Size consistency of a 2-RDM bound: one C–N σ bond and one unpaired electron of the radical cation of trimethylamine with its C1–N–C4–H11 dihedral at 30°, far from two N–H σ bonds of cytosine with the three bonds at N1 in one plane

A. C₃H₉N⁺, the radical cation of trimethylamine (SMILES CN(C)C, with its heavy atoms numbered from the left), turned about its N–C4 bond so that the dihedral C1–N–C4–H11 is 30° (from 0°). Bond lengths in Å: N–C4 1.41. We keep 3 electrons in 3 atom-centred combinations of ROHF/cc-pVDZ orbitals of the doublet, and freeze the other 30. They are 1 = sp(N→C4), 2 = sp(C4→N), 3 = p(N).

B. Cytosine (C₄H₅N₃O, SMILES Nc1cc[nH]c(=O)n1, with its heavy atoms numbered from the left), with the three bonds at N1 in one plane. Bond lengths in Å: N1–H9, N1–H10 1.00. We keep 4 electrons in 4 localized RHF/6-31G orbitals, and freeze the other 54. Filled in the mean field: 4 = σ(N1–H10), 5 = σ(N1–H9). Empty: 6 = σ*(N1–H10), 7 = σ*(N1–H9).

H = Σ h_pq E_pq + ½ Σ (pq|rs)(E_pq E_rs − δ_qr E_ps), where E_pq = a_p†a_q + b_p†b_q, and a and b annihilate up and down electrons. Our bounds are for this finite model, defined by these rounded integrals, with h_pq = h_qp, (pq|rs) = (qp|rs) = (rs|pq) and all others zero. All energies are in millihartree.
h11 = −2216, h22 = −1548, h33 = −1768, h44 = −2579, h55 = −2567, h66 = −1500, h77 = −1470, h12 = −536, h13 = 1, h23 = −1, h45 = −193, h46 = −287, h47 = −37, h56 = −36, h57 = −286, h67 = −35
(11|11) = 978, (11|22) = 537, (11|33) = 655, (22|22) = 773, (22|33) = 382, (33|33) = 598, (44|44) = 768, (44|55) = 481, (44|66) = 685, (44|77) = 445, (55|55) = 771, (55|66) = 453, (55|77) = 682, (66|66) = 676, (66|77) = 419, (77|77) = 672
(12|12) = 17, (13|13) = 68, (23|23) = 3, (45|45) = 23, (46|46) = 170, (47|47) = 22, (56|56) = 22, (57|57) = 168, (67|67) = 19
(11|12) = 17, (11|13) = 1, (22|12) = 25, (33|12) = −2, (44|45) = 22, (44|46) = 57, (44|47) = −8, (44|56) = 29, (44|57) = 123, (44|67) = −9, (55|45) = 22, (55|46) = 124, (55|47) = 30, (55|56) = −8, (55|57) = 58, (55|67) = −8, (66|45) = 12, (66|46) = 8, (66|47) = −9, (66|56) = 23, (66|57) = 116, (66|67) = −11, (77|45) = 11, (77|46) = 114, (77|47) = 24, (77|56) = −9, (77|57) = 1, (77|67) = −10
(13|23) = 3, (45|46) = 14, (45|47) = 18, (45|56) = 18, (45|57) = 14, (45|67) = 15, (46|47) = 1, (46|56) = −8, (46|57) = 55, (46|67) = −12, (47|56) = 14, (47|57) = −9, (47|67) = 17, (56|57) = 2, (56|67) = 17, (57|67) = −11

A and B are so far apart that they don't interact, but we treat them as one system, so N = 7. Does the error of a lower bound add over the two, and how cheaply can we bound the energy E of the lowest doublet to within 0.15, using no density matrix that covers a whole molecule? The variational 2-RDM (two-electron reduced density matrix) lower bound, or bootstrap, is a semidefinite program. Its unknowns are the one- and two-body moments (expectation values), and it minimizes ⟨H⟩ under conditions that the true state meets. The moments that it finds, the minimizer, need not be those of any state. They can be taken real, and averaged over spin rotations, the changes of orbitals' signs that leave H unchanged and a common phase of A's orbitals. For an open shell, averaging over rotations makes the program smaller but the bound weaker. We start with the sum rules ⟨N⟩ = 7, ⟨E_pq N⟩ = 7⟨E_pq⟩ and ⟨S²⟩ = ¾, and with ⟨O†O⟩ ≥ 0 for every O that removes two electrons (the P condition), adds two (Q) or moves one (G). At each step we try further conditions, going on to larger ones, up to a limit, if none gains much. We shortlist them by their results, and from that list keep the cheapest that meets the target, or else the cheapest that gains at least nine tenths as much as the best.

For orbital 1, say, α1 = a1†a1, β1 = b1†b1, α1′ = 1 − α1, n1 = E11, m1 = 2 − n1, q1 = n1 − 1, S1 is its spin, and s1 projects on single occupation. A configuration lists the number of electrons in each orbital. The upper bound comes from a trial state, here the lowest doublet eigenvector, at −11807.326. Its main configurations, with their weights rounded down, are 1112200 53.5%, 2012200 33.7%, 0212200 11.0%, 1110220 0.39%, 1112002 0.39%, 2010220 0.25%. Numbers are computed in floating point unless they are called proved. Proved bounds are rounded outwards. Unproved energies and gains can be off by 1 in their last digit, as we round them so that they add up. Working uses the printed numbers, an expectation value given without working uses the unrounded moments, and a 0 may be a small number rounded.

The best way to share the electrons is A with 3 electrons and spin ½, at −4898.857, and B with 4 electrons and spin 0, at −6908.469. On each alone, P, Q and G leave gaps of 0.624 and 0.753, which add up to 1.377. H has no terms that link A and B, so equally good minimizers can differ in the moments that do, and a difference or violation there may cost no energy.

Step 1. P, Q and G give −11809.023, which leaves a gap of 1.697. We show a few of the moments, rounded, in units of 10⁻⁴. We mostly pick ones that differ a lot from the trial state's, or that a test below depends on.
moment | meaning | trial state | minimizer
m4n6 | holes in σ(N1–H10) of B times electrons in σ*(N1–H10) of B | 313 | 328
m5n6 | holes in σ(N1–H9) of B times electrons in σ*(N1–H10) of B | 24 | 59
n6n7 | electrons in σ*(N1–H10) of B times electrons in σ*(N1–H9) of B | 18 | 80
S1·S3 | spin correlation of sp(N→C4) of A and p(N) of A | 261 | 352
S2·S3 | spin correlation of sp(C4→N) of A and p(N) of A | −278 | −338
E32² | a pair from sp(C4→N) of A to p(N) of A | 0 | −7
E75² | a pair from σ(N1–H9) of B to σ*(N1–H9) of B | −1693 | −1736
Against the trial state, the minimizer changes the terms of H that move no electrons by −0.59. Among the others, it saves most on moving a pair from σ(N1–H9) of B to σ*(N1–H9) of B (−0.71), then a pair from σ(N1–H10) of B to σ*(N1–H10) of B (−0.70), then two electrons from σ(N1–H10) of B and σ(N1–H9) of B to σ*(N1–H10) of B and σ*(N1–H9) of B (−0.29).

From the trial state to the minimizer, A's mean number of electrons goes 3.0000 → 3.0003, its variance 0.0000 → 0.0004 and its squared spin 0.7500 → 0.7527. A's energy changes by −0.9047, and B's by −0.7927.

At each step we separately build a bound on each molecule's own energy, and may reserve a numbered test for one of them, even if other kinds of test promise more. To find the other numbered tests, we scan thousands of simple inequalities at the minimizer, and pick a few that it breaks, favouring short ones with a large estimated gain.

(1) X = α4′ + α5′ − α6 takes integer values, so X(X − 1) ≥ 0.
⟨½X(X − 1)⟩ = ⟨α6 + α4′α5′ − α4′α6 − α5′α6⟩ = 86 + 5 − 85 − 12 = −6, which is impossible. The trial state gives 0.

(2) An orbital that is empty or doubly occupied acts as a spin ½ (Anderson's pseudospin), which adding a pair flips. W = ¼[(n2 − 1)(n3 − 1) − (E23² + E32²)] is a product of the pseudospins of sp(C4→N) of A and p(N) of A. It is ¼ or −¾ if neither is singly occupied, and otherwise 0. So W ≤ ¼(1 − s3).
⟨¼(1 − s3) − W⟩ = ⟨¼ − ¼ s3 − ¼ q2q3 + ½ E32²⟩ = 2500 − ¼(9997) − ¼(8) + ½(−7) = −4.75, which is impossible. The trial state gives 0.

(3) Let F be the part of H on molecule B.
Diagonalizing it for each number of electrons and spin that can occur there, and rounding down to eighths, shows that F is at least: (0, 0) 0, (1, ½) −2844.875, (2, 0) −4918.5, (2, 1) −4745, (3, ½) −6192.5, (3, 3/2) −5292, (4, 0) −6908.5, (4, 1) −6216.5, (4, 2) −5375, (5, ½) −6393.875, (5, 3/2) −5691.625, (6, 0) −5361.5, (6, 1) −5326.875, (7, ½) −3751.5, (8, 0) −1533.
With X = n4 + n5 + n6 + n7 − 4 and T = S4 + S5 + S6 + S7, it follows that F ≥ L = −6908.5 − 316 X + 339 X² + 81 T². This is a subsystem constraint.
As plain numbers, the minimizer has ⟨F⟩ = −6909.26, ⟨X⟩ = −0.0003, ⟨X²⟩ = 0.0004 and ⟨T²⟩ = 0.0001, so ⟨F − L⟩ = −6909.26 + 6908.5 + 316(−0.0003) − 339(0.0004) − 81(0.0001) ≈ −1, which is impossible. The trial state gives 0.03.

Erdahl's T2 condition is ⟨O†O + OO†⟩ ≥ 0 for any sum O of products of a creator followed by two annihilators. The three-body terms cancel. Braces limit O to some orbitals. Three sets in braces give the orbitals for each of O's three factors. Doublet or quartet limits O to that spin. We can ask that a few orbitals have a positive reduced density matrix, with only the electron numbers and spins that the other orbitals can complete. Its higher moments are new unknowns, shared with any other condition on those orbitals. A triangle inequality says that the probabilities of an occupation pattern on three spin orbitals and of its opposite have a nonnegative sum.
A condition's cost is its number of Lagrange multipliers: one for an equation or inequality, and r(r + 1)/2 for each spin block with r rows, which makes 3724 for P, Q and G. Its least eigenvalue is that of its matrix at the current minimizer, in the moments' units, with a row for each distinct product of operators. Its gain is the rise in the bound when we add it and solve again. A density matrix has a row for each allowed state. Higher moments are chosen to make the least eigenvalue as large as possible, even where kept conditions share them.
We usually include T1 or T2 on one whole molecule, drawn at random. To search for good orbitals for another condition, we estimate the gains of many choices, solve with up to three of the most promising, and list the best. Other candidates may just take the orbitals of a numbered test. In all we solve with 17 conditions, and list 11.
condition | cost | least eigenvalue | gain
(3) alone | 1 | – | 0.921
(1) alone | 1 | – | 0.092
(2) alone | 1 | – | 0.029
(1) for every choice of orbitals | 35 | – | 0.161
(2) for every choice of orbitals | 42 | – | 0.066
quartet T2 on {1,2,3} | 45 | −12 | 0.269
T2 on {1,2}†{3}{1,2} | 46 | −48 | 0.788
density matrix of {4,6,7} | 105 | −1.1 | 0.413
doublet T2 on {1,2,3} | 378 | −49 | 0.755
T2 on {1,2,3} | 423 | −49 | 0.813
all triangle inequalities | 728 | −12 | 0.237
We keep (3) alone, and the gap falls to 0.776.

Step 2. The unit is now 10⁻⁵.
moment | meaning | trial state | minimizer
s1 | sp(N→C4) of A singly occupied | 54424 | 54561
S1·S2 | spin correlation of sp(N→C4) of A and sp(C4→N) of A | −40639 | −40913
S1·S3 | spin correlation of sp(N→C4) of A and p(N) of A | 2606 | 3438
S2·S3 | spin correlation of sp(C4→N) of A and p(N) of A | −2784 | −3263
E75² | a pair from σ(N1–H9) of B to σ*(N1–H9) of B | −16932 | −18284

A's mean number of electrons goes 3.0000 → 3.0000, its variance 0.0000 → 0.0001 and its squared spin 0.7500 → 0.7535. A's energy changes by −0.779, and B's by +0.003.

(4) X = α1 + α2 + β3 − β1 − β2 takes integer values, so X(X − 1) ≥ 0.
⟨½X(X − 1)⟩ = ⟨β1 + β2 − α1β1 + α1α2 − β1α2 − α1β2 + β1β2 + α1β3 − β1β3 − α2β2 + α2β3 − β2β3⟩ = 61515 + 38486 − 34234 + 1 − 27276 − 27276 + 1 + 29601 − 31893 − 11215 + 20341 − 18165 = −114, which is impossible. The trial state gives 357. Mixing in 114/471 ≈ 24% of the trial state would repair it, so alone it can close at most that much of the gap.

(5) This tests the spins and occupations of molecule A with the T2 operators u = a3†a1a2 and v = b3†a1b2, writing (u,v) for ⟨u†v + vu†⟩.
(u,u) = ⟨α1α2α3′ + α1′α2′α3⟩ = ⟨α3 + α1α2 − α1α3 − α2α3⟩ = 50000 + 1 − 31893 − 18165 = −57, which is already impossible
(v,v) = ⟨α1β2β3′ + α1′β2′β3⟩ = ⟨β3 + α1β2 − α1β3 − β2β3⟩ = 50000 + 27276 − 29601 − 18165 = 29510
(u,v) = ⟨a2†b3†b2a3⟩ = 2176
For O = 17u − v, (O,O) = 289(−57) + 29510 − 34(2176) = −60947, which is impossible. The trial state gives 355.

(6) Let F be the part of H on molecule A.
Diagonalizing it for each number of electrons and spin that can occur there shows that F is at least: (0, 0) 0, (1, ½) −2513.625, (2, 0) −4200.875, (2, 1) −3754.875, (3, ½) −4898.875, (3, 3/2) −4046, (4, 0) −5037.125, (4, 1) −4502.125, (5, ½) −4148.125, (6, 0) −2595.
With X = n1 + n2 + n3 − 3 and T = S1 + S2 + S3, it follows that F ≥ L = −5111.875 − 401 X + 388 X² + 284 T².
As plain numbers, the minimizer has ⟨F⟩ = −4899.637, ⟨X⟩ = 0, ⟨X²⟩ = 0.0001 and ⟨T²⟩ = 0.75345, so ⟨F − L⟩ = −4899.637 + 5111.875 + 401(0) − 388(0.0001) − 284(0.75345) ≈ −1.781, which is impossible. The trial state gives 0.02.

T1 is like T2, but for products of three annihilators.
We solve with 17 conditions, and list 11.
condition | cost | least eigenvalue | gain
(4) alone | 1 | – | 0.044
(6) alone | 1 | – | 0.094
(5) with any coefficients | 3 | −217 | 0.340
T1 on {1}{3}{2,3} | 7 | −388 | 0.711
T1 on {1,2,3} | 37 | −388 | 0.745
quartet T2 on {1,2,3} | 45 | −110 | 0.230
density matrix of {2,3,6} | 105 | −3.0 | 0.024
(4) for every choice of orbitals | 105 | – | 0.044
T1 on {1,2,3,6} | 220 | −388 | 0.745
T2 on {1,2,3} | 423 | −486 | 0.743
all triangle inequalities | 728 | −58 | 0.089
We keep T1 on {1}{3}{2,3}, and the gap falls to 0.065.

In place of our additions, the density matrices of {1,2,3} and {4,5,6,7} would treat each molecule exactly, cost 1048 and leave 0.000. Since H conserves A's number of electrons, we could also fix it with further sum rules, and take the least of the bounds for all possible numbers. For those nearest the trial state's, P, Q and G alone then give −10598.485 for 2, −11808.809 for 3 and −11232.190 for 4.

T2′ extends T2 by letting each of its two squares add its own single annihilators, on any of the same orbitals, to O.
Our two additions cost 8, and meet the target. Leaving out each addition in turn would lose 0.866 and 0.711. For comparison, P, Q and G would leave 0.038 with all of T1 at a cost of 6958, or 0.000 with all of T2′ at a cost of 74781.

For the member of the multiplet with Sz = S, which S₊ annihilates, instead of the average over rotations, P, Q and G alone would cost 10675 and leave an energy gap of 0.864.

For the conditions that we kept, the Lagrange multipliers write H as a constant plus terms with nonnegative expectation values (a sum-of-squares certificate, too long to print). Rounding them and the trial state, checking in exact arithmetic and rounding the result outwards proves −11807.391 ≤ E ≤ −11807.325.
Evaluating the certificate in the trial state shows where the remaining gap is, rounded so as to add up: 0.033 in Q and 0.032 in (3). The other conditions have under 0.001 each.